A biaxial molecular magnet of spin 6 in a field along its medium axis: bounds from sums of squares

A giant spin has the anisotropy D S_z² + E′(S_x² − S_y²), with D = −1 and E′ = −0.3, so that z is its easy axis and y its hard one. The Zeeman field is (30, 0, 0). On the 13 states of S = 6, with [S_x, S_y] = iS_z,
H = −0.3 S_x² + 0.3 S_y² − S_z² − 30 S_x.
Bound the lowest eigenvalue E.

Bounds are rounded outwards (lower ones down, upper ones up). Gaps and percentages come from the printed numbers, unless stated otherwise.

A coherent state along the unit vector n has ⟨S_x²⟩ = 33 n_x² + 3, so ⟨H⟩ = −9.9 n_x² + 9.9 n_y² − 33 n_z² − 180 n_x − 3. At n = (1, 0, 0), E ≤ −192.900. At the unrounded minimum the curvatures of ⟨H⟩/S are 22.30 and 36.60, so harmonic fluctuations would lower its −192.9000 by (√36.60 − √22.30)²/4, to −193.3406 (uncertified). With m the projection on the unrounded best n, the states m = 5 and 4 lie 29.4 and 59.0 above m = 6, and |⟨6|H|4⟩| ≈ 5.28. Mixing m ≥ 4 gives E ≤ −193.3689 and m ≥ 2 gives E ≤ −193.3765.

Berezin–Lieb. H is an integral over coherent-state projectors, which resolve the identity, of a function found by S_x → 7 n_x and S_x² → 7·7.5 n_x² − 3.5. So E is at least that function's minimum on the sphere. The function is −15.75 n_x² + 15.75 n_y² − 52.5 n_z² − 210 n_x + 3.5. Adding 120.75 (n² − 1) and completing squares, E ≥ 3.5 − 120.75 − 105²/105 ≥ −222.250.

Real squares. Adding 2.6 times the Casimir S_x² + S_y² + S_z² = 42 gives H + 109.2 = 2.3 S_x² + 2.9 S_y² + 1.6 S_z² − 30 S_x. Completing each square, E ≥ −109.2 − 15²/2.3 ≥ −207.027. Equality would need the sharp values S_x ≈ 6.52, S_y = 0 and S_z = 0, against ΔS_y ΔS_z ≥ |⟨S_x⟩|/2 ≈ 3.26.

Complex squares are positive too, and bring in the commutators:
A = 2.325 S_x − 13.91, A†A = 5.405625 S_x² − 64.6815 S_x + 193.4881,
B = 1.625 S_z − 2.18 iS_y, B†B = 4.7524 S_y² + 2.640625 S_z² − 3.5425 S_x.
With 2.625 times the Casimir,
H + 110.25 = 2.325 S_x² + 2.925 S_y² + 1.625 S_z² − 30 S_x = A†A/2.325 + B†B/1.625 + r S_y² − 13.91²/2.325,
where r = 2.925 − 2.18²/1.625 ≈ 0.00045 > 0. So E ≥ −110.25 − 13.91²/2.325 ≥ −193.471.

Diagonalization gives E ≤ −193.376594, which is about 0.477 below the best coherent state's −192.9000. Gaps are shares of that 0.477. The ground state's unrounded moments give ⟨A†A/2.325⟩ ≈ 0.077, ⟨B†B/1.625⟩ ≈ 0.016 and ⟨r S_y²⟩ ≈ 0.0010. The harmonic estimate is too high by 7.5%. The best sums of squares of polynomials of degree d in the spin give these bounds, beside the (uncertified) moments of their dual solutions. Each row has its own certificate, which isn't printed, so d = 1 can beat the rounded squares above.
d | operators | E ≥ | gap | ⟨S_x²⟩ | ⟨S_y²⟩ | ⟨S_z²⟩ | ⟨S_x⟩ | time
1 | 4 | −193.469676 | 20% | 35.76 | 2.23 | 4.01 | 5.98 | 20 ms
2 | 9 | −193.376595 | 0.00021% | 35.84 | 2.34 | 3.82 | 5.98 | 50 ms
exact | – | −193.376595 | – | 35.84 | 2.34 | 3.82 | 5.98 | –

For other spins, with the linear terms multiplied by S/6, the energy, that scale and each method's gap are below. The row S = 6 uses the figures above, and the others unrounded ones.
S | E ≤ | scale | Berezin–Lieb | real squares | d = 1 | d = 2
3 | −48.964 | 0.214 | 6733% | 3077% | 43% | ≤0.01%
6 | −193.376 | 0.477 | 6053% | 2862% | 20% | 0.00021%
12 | −768.402 | 1.00 | 5759% | 2772% | 9.4% | ≤0.01%
24 | −3063.255 | 2.06 | 5618% | 2730% | 4.6% | ≤0.01%